Slowest relaxation of a stirred mixture of 3 species

N particles react by
A + C ⇌ 2C, k = 2 forward, 2 back
B + C ⇌ 2C, k = 1 forward, 1 back
at rates k·nn′/N, or k·n(n − 1)/N for like reactants. Bound the master equation's least nonzero decay rate Δ, over all compositions, as N → ∞.

All bounds are rounded outwards (lower ones down, upper ones up). The percentage width comes from the printed bounds.

Write dp/dt = −Hp/N. Detailed balance holds at A:B:C = 1:1:1, so H is similar to a sum of positive terms hᵢⱼ, one for each pair of particles. Two particles: H = [[2,0,−4], [0,1,−2], [−2,−1,6]] on AC,BC,CC; and H = 0 on any other pair. So a pair term has norm at most 7.702.

Upper bounds. The fractions obey a′ = −2ac + 2c², b′ = −bc + c², c′ = 2ac + bc − 3c². Near an equilibrium, linear observables are eigenfunctions up to an error of order 1/√N, so each nonzero eigenvalue x of the linearized dynamics is at least Δ. Among the species present, its matrix is minus the Jacobian. For absent species it is instead minus the rate matrix of one such particle in that background, which counts as lost when a reaction leaves two of them. A search for equilibria with low x gave these examples. By composition A:B:C,
1:0:0 has [[0,0,0], [0,0,0], [0,0,2]], x²(x − 2) = 0, so Δ ≤ 2.
0:1:0 has [[0,0,0], [0,0,0], [0,0,1]], x²(x − 1) = 0, so Δ ≤ 1.
1:6:0 has [[0,0,0], [0,0,0], [0,0,8]]/7, x²(7x − 8) = 0, so Δ ≤ 8/7.
1:1:1 has [[2,0,−2], [0,1,−1], [−2,−1,3]]/3, x(3x² − 6x + 2) = 0, so Δ ≤ (3 − √3)/3 ≤ 0.4227.

Lower bounds. H² sums products of pair terms that coincide (≥ 0), share one particle (T) or are disjoint (R ≥ 0). If T + tR ≥ κH for n particles and some fixed t, averaging over the n-subsets of N particles gives T + tR(n − 3)/(N − 3) ≥ κH(N − 2)/(n − 2). For large N the left side is at most H², so Δ ≥ κ/(n − 2). For n = 3, κ is the least generalized eigenvalue away from the zero mode. On the class of connected states on which H acts:
AAC,ABC,ACC,BBC,BCC,CCC: H = [[4,0,−4,0,0,0], [0,3,−2,0,−4,0], [−4,−1,10,0,0,−12], [0,0,0,2,−2,0], [0,−2,0,−2,8,−6], [0,0,−4,0,−2,18]], T = [[8,0,−24,0,0,48], [0,4,−12,0,−12,48], [−24,−6,96,0,20,−240], [0,0,0,2,−6,12], [0,−6,20,−6,36,−114], [16,8,−80,4,−38,246]], 3κ⁵ − 62κ⁴ + 267κ³ − 275κ² + 33κ + 2 = 0, κ = −0.04387
That proves nothing.

Lower bounds on Δ as n grows. Knabe's version uses only the n-particle gap ε and the pair term's norm, and the other columns are κ/(n − 2):
n | largest matrix | gap ε of H ≥ | Knabe (ε − 7.702)/(n − 2) | t = 0 | t = 1 | t = 100 | seconds
3 | 6 | 1.511 | none | fails (≈ −0.044) | fails (≈ −0.044) | fails (≈ −0.044) | 0.01
4 | 10 | 1.746 | none | fails (≈ −0.023) | fails (≈ −0.0052) | 0.107 | 0.01
5 | 15 | 2.001 | none | fails (≈ −0.0072) | 0.0284 | 0.212 | 0.01
7 | 28 | 2.573 | none | 0.0167 | 0.0867 | 0.335 | 0.02
10 | 55 | 3.569 | none | 0.0396 | 0.160 | 0.399 | 0.03
15 | 120 | 5.5 | none | 0.0606 | 0.257 | 0.4185 | 0.08
25 | 325 | 9.733 | 0.0883 | 0.0805 | 0.351 | 0.4213 | 0.7

So 0.4213 ≤ Δ ≤ 0.4227, a width of 0.33% of the upper bound. A worst state (uncertified) at n = 25, t = 100 has mean composition 33:35:32%, against 33:33:33% (100% in all before rounding) for the best equilibrium above.